Ground-state bootstrap of an anharmonic well in a magnetic field

A spinless particle of unit mass and charge moves in ℝ³, with ħ = 1, in a uniform field B = 2 along z. H = ½(p − A)² + V, with A = ½B(−y, x, 0) and
  V = −0.25(x² + y² + z²) + 0.25(x² + y² + z²)² − 0.5(x²y² + x²z² + y²z²) − 0.5xyz.
Bound the ground energy E₀ on both sides.

Bounds, including those on V and trial energies, are rounded outwards (lower ones down, upper ones up). Widths, growth factors and percentages come from the printed numbers, and keep two significant digits.

Expanded,
  H = 0.5p_x² + 0.5p_y² + 0.5p_z² − xp_y + yp_x + 0.25x⁴ + 0.25y⁴ + 0.25z⁴ − 0.5xyz + 0.25x² + 0.25y² − 0.25z².
Means are averaged over the symmetries (x, y) → (−x, −y); (y, z) → (−y, −z) with complex conjugation; (x, y, z) → (y, −x, −z). The equations of motion are
  i[H, x] = p_x + y
  i[H, y] = p_y − x
  i[H, z] = p_z
  i[H, p_x] = p_y − x³ + 0.5yz − 0.5x
  i[H, p_y] = −p_x − y³ + 0.5xz − 0.5y
  i[H, p_z] = −z³ + 0.5xy + 0.5z
and stationarity gives
  O = xp_x: ⟨p_x²⟩ + ⟨xp_y⟩ + ⟨yp_x⟩ − ⟨x⁴⟩ + 0.5⟨xyz⟩ − 0.5⟨x²⟩ = 0
  O = yp_y: ⟨p_y²⟩ − ⟨xp_y⟩ − ⟨yp_x⟩ − ⟨y⁴⟩ + 0.5⟨xyz⟩ − 0.5⟨y²⟩ = 0
  O = zp_z: ⟨p_z²⟩ − ⟨z⁴⟩ + 0.5⟨xyz⟩ + 0.5⟨z²⟩ = 0
No operator lowers the ground energy, so ⟨O†[H, O]⟩ ≥ 0:
  O = x − iy: −⟨xp_y⟩ + ⟨yp_x⟩ + ⟨x²⟩ + ⟨y²⟩ + 1 ≥ 0
  O = p_x + ip_y: −⟨p_x²⟩ − ⟨p_y²⟩ + ⟨x³p_y⟩ − ⟨y³p_x⟩ + 0.5⟨xzp_x⟩ − 0.5⟨yzp_y⟩ + 0.5⟨xp_y⟩ − 0.5⟨yp_x⟩ + 1.5⟨x²⟩ + 1.5⟨y²⟩ + 0.5 ≥ 0
  O = p_x − ip_y: ⟨p_x²⟩ + ⟨p_y²⟩ − ⟨x³p_y⟩ + ⟨y³p_x⟩ − 0.5⟨xzp_x⟩ + 0.5⟨yzp_y⟩ − 0.5⟨xp_y⟩ + 0.5⟨yp_x⟩ + 1.5⟨x²⟩ + 1.5⟨y²⟩ + 0.5 ≥ 0
  O = p_x − ix: −⟨p_x²⟩ + ⟨xp_y⟩ − ⟨yp_x⟩ − ⟨x⁴⟩ + 0.5⟨xyz⟩ + ⟨x²⟩ + 0.75 ≥ 0
  O = p_z − iz: −⟨p_z²⟩ − ⟨z⁴⟩ + 0.5⟨xyz⟩ + 2⟨z²⟩ + 0.25 ≥ 0
Products of x and p are Weyl-ordered.

The lowest Landau level and V ≥ −0.501, which a sum of squares proves, give E₀ ≥ 0.499. With mixed moments, H equals 0.83 + Σ v†Gv, where the positive pivots of G's Gaussian elimination show that it is a sum of squares:
  v = (z², y², x², 1), G = [0.25, 0, 0, −0.28; 0, 0.25, −0.102, −0.1265; 0, −0.102, 0.25, −0.1265; −0.28, −0.1265, −0.1265, 0.562], pivots ≈ 0.25, 0.25, 0.21, 0.032
    v†Gv = 0.25x⁴ − 0.204x²y² + 0.25y⁴ + 0.25z⁴ − 0.253x² − 0.253y² − 0.56z² + 0.562
  v = (p_z, ixy, iz), G = [0.5, 0.317, −0.392; 0.317, 0.204, −0.25; −0.392, −0.25, 0.31], pivots ≈ 0.50, 0.0030, 0.0020
    v†Gv = 0.5p_z² + 0.204x²y² − 0.5xyz + 0.31z² − 0.392
  v = (p_y, ip_x, iy, x), G = [0.5, −0.498, −0.5, −0.5; −0.498, 0.5, 0.5, 0.5; −0.5, 0.5, 0.503, 0.501; −0.5, 0.5, 0.501, 0.503], pivots ≈ 0.50, 0.0040, 0.0020, 0.0020
    v†Gv = 0.5p_x² + 0.5p_y² − xp_y + yp_x + 0.503x² + 0.503y² − 1
So E₀ ≥ 0.83.

By themselves, squares O†O with O above weight 2 add nothing, since their leading terms can't cancel. They count in the rows that impose both ⟨O†O⟩ ≥ 0 and ⟨O†[H, O]⟩ ≥ 0. The weights are 1 for x, y and z and 2 for each momentum. The table has the least and greatest ⟨H⟩ that the constraints allow, for all O up to a weight, from exactly checked semidefinite duals. The width between them is relative to E₀ − min V ≈ 1.84.

constraints | free moments | lower | upper | width | seconds
squares only | 12 | 0.87 | none | — | 0.03
both, weight 2 | 13 | 0.87 | 1.86 | 0.54 | 0.03
both, weight 3 | 34 | 1.3298 | 1.48 | 0.082 | 0.1
both, weight 4 | 70 | 1.33821 | 1.3426 | 0.0024 | 1
both, weight 5 | 138 | 1.3383474 | 1.338382 | 1.9×10⁻⁵ | 18

A trial state with 24 oscillator states a mode gives E₀ ≤ 1.3383489. With constraints left out at weight 4, each bound's distance from the opposite end of the best interval, [1.3383474, 1.3383489], grows by the factor in brackets:

restriction | lower | upper
momenta appear in no product | 1.294 (×320) | 1.85 (×120)
no product of two momenta | 1.33749 (×6.2) | 1.350 (×2.7)
no O above weight 2 mixes variables | 1.3313 (×51) | 1.428 (×21)
⟨O†[H, O]⟩ ≥ 0 only to weight 3, stationarity kept | 1.3298 (×62) | 1.48 (×33)
⟨O†O⟩ only to weight 3 | 1.3325 (×42) | 1.422 (×20)

With ⟨H⟩ at most the trial state's energy, the constraints bound other means, beside uncertified values.

mean of | certified at weight 4 | an optimum with squares only
L = xp_y − yp_x | [0.0237, 0.0262] | 0.71
x² + y² | [0.8243, 0.8267] | 1.70
(x² + y²)² | [1.2972, 1.3043] | 2.89

The trial states (x + iy)ᵐ exp(−(x² + y²)/4v − z²/2) have energies
  m = 0: 0.25/v + 0.3125 + 0.5v + 1.5v² ≤ 1.377 at v = 0.39
  m = 1: 0.5/v − 0.6875 + v + 4.5v² ≤ 1.643 at v = 0.35
At B = 0, weight 4 and a trial state put the ground energy in [0.87559, 0.87586], so the diamagnetic shift is in [0.462487, 0.462759]. Keeping the zero-field state adds B²⟨x² + y²⟩/8 ≈ 0.5559, which is 20% above the shift's upper bound. In other fields, at weight 4:

B | E₀ | ⟨xp_y − yp_x⟩
1 | [1.0050, 1.0101] | [0.0125, 0.0198]
3 | [1.7764, 1.7813] | [0.027, 0.066]
4 | [2.2561, 2.2619] | [0.03, 0.16]